Bound states of a waveguide link with two leads

· · A B C D →
E F G H I J ·
K L M · N O P
· Q R · S · ↓

The lettered columns are 4, 3, 4, 5, 4, 3 and 5 wide, and the rows, from the top, 4, 4, 3 and 4 high. Each arrow continues its row or column to infinity. With hard walls, bound the eigenvalues λₙ of −∇² below the continuum.

Bounds are rounded outwards (lower ones down, upper ones up). Gaps and binding energies come from the printed numbers.

The leads are 4 and 5 wide, so the continuum's edge is π²/25 = 0.3947842. Hersch's method gives each shared border its own number p, and adds p∫ψ² over that border to the energy on one side and −p∫ψ² on the other, which changes nothing in total. Each piece then separates into intervals with these Robin coefficients at their ends (∞ at walls), and λ₁ is at least the lowest piece's level. The table gives each interval's two coefficients and its ground state, with rounded constants and coordinates measured within the piece, and adds up the exact levels, each rounded down.

piece | x ends: ground state | y ends: ground state | level ≥
A | (∞, −0.08): sin(0.334x) | (−0.2, ∞): sin(0.190(4−y)) | 0.111 + 0.036 = 0.147
B | (0.08, 0.03): cos(0.143x − 0.51) | (−0.05, ∞): sin(0.358(4−y)) | 0.020 + 0.128 = 0.148
C | (−0.03, 0.23): cos(0.184x + 0.16) | (−0.08, ∞): sin(0.334(4−y)) | 0.033 + 0.111 = 0.144
D | (−0.23, 0.69): sinh(0.0606(3−x) + 0.088) | (−0.01, ∞): sin(0.386(4−y)) | −0.004 + 0.149 = 0.145
E | (∞, −0.26): sinh(0.0869x) | (0, ∞): cos(πy/8) | −0.008 + 0.154 = 0.146
F | (0.26, −0.18): sinh(0.137x + 0.58) | (0.03, ∞): sin(0.411(4−y)) | −0.019 + 0.168 = 0.149
G | (0.18, 0.07): cos(0.235x − 0.65) | (0.21, 0.2): cos(0.300y − 0.61) | 0.055 + 0.089 = 0.144
H | (−0.07, −0.08): cosh(0.179x − 0.41) | (∞, 0.05): sin(0.422y) | −0.033 + 0.178 = 0.145
I | (0.08, 0.2): cos(0.248x − 0.31) | (0.38, 0.08): cos(0.294y − 0.91) | 0.061 + 0.086 = 0.147
J | (−0.2, ∞): sin(0.351(3−x)) | (0.1, 0.01): cos(0.157y − 0.57) | 0.123 + 0.024 = 0.147
K | (∞, −0.4): sinh(0.356x) | (∞, 0): sin(πy/6) | −0.127 + 0.274 = 0.147
L | (0.4, −0.06): sin(0.257x + 0.57) | (0.4, −0.03): cos(0.283y − 0.95) | 0.065 + 0.080 = 0.145
M | (0.06, ∞): sin(0.428(4−x)) | (0.26, −0.21): sinh(0.190y + 0.93) | 0.182 − 0.037 = 0.145
N | (∞, 0.29): sin(0.520x) | (0.69, −0.38): sinh(0.351y + 0.56) | 0.270 − 0.124 = 0.146
O | (−0.29, 0.61): sinh(0.232(3−x) + 0.40) | (∞, −0.1): sin(0.451y) | −0.054 + 0.203 = 0.149
P | (−0.61, ∞): sinh(0.607(5−x)) | (0.5, ∞): sin(0.725(3−y)) | −0.369 + 0.525 = 0.156
Q | (∞, 0): sin(πx/6) | (∞, −0.4): sinh(0.356y) | 0.274 − 0.127 = 0.147
R | (0, ∞): cos(πx/8) | (∞, −0.26): sinh(0.0869y) | 0.154 − 0.008 = 0.146
S | (∞, ∞): sin(πx/4) | (∞, −0.69): sinh(0.684y) | 0.616 − 0.469 = 0.147

The lead at D, with p = −0.69, has π²/16 − 0.69² ≥ 0.140 and the lead at P, with p = −0.5, has π²/25 − 0.5² ≥ 0.144. So λ₁ ≥ 0.140.

Cutting off a lead 1.5 widths down with a Robin wall of coefficient κ leaves a tail that costs at least its threshold minus κ². So λₙ is at least the smaller of that and the cut region's n-th level, which finite elements bound by Lehmann–Goerisch. The same functions, with tails that decay at the rate κ, give upper bounds. Binding is the edge minus the upper bound.

n | widest lead's κ | lower | upper | binding/edge | gap/binding
1 | 0.4825 | 0.161852 | 0.161856 | 59.0% | 0.0017%
2 | 0.4436 | 0.197881 | 0.197884 | 49.9% | 0.0015%
3 | 0.3502 | 0.272097 | 0.272099 | 31.1% | 0.0016%

Neumann cuts at the arrows' tails (Robin ones in narrower leads) leave level 4 at or above 0.4020, so exactly three levels lie below the edge. The maps give the trial probabilities in percent (uncertified), with the sign of ψ, or ± where both signs matter.

n = 1, with under 1% in the leads (rounding makes the sum 97%):
 ·  ·  4 16 13  2  ·
<1  2  9 19 21  4  ·
<1  2  2  ·  2  1 <1
 · <1 <1  · <1  ·  ·

n = 2, with under 1% in the leads:
  ·   ·  +1  ±1  −6  −2   ·
 +4 +14 +16  ±2 −11  −3   ·
 +3 +15 +13   ·  −1  −1  <1
  ·  +3  +4   ·  <1   ·   ·

n = 3, with under 1% in the leads:
  ·   ·  +9 +17  −3  −3   ·
 −2  −3  +8 +15 −11  −7   ·
 −2  −7  −3   ·  −4  −2  <1
  ·  −2  −2   ·  <1   ·   ·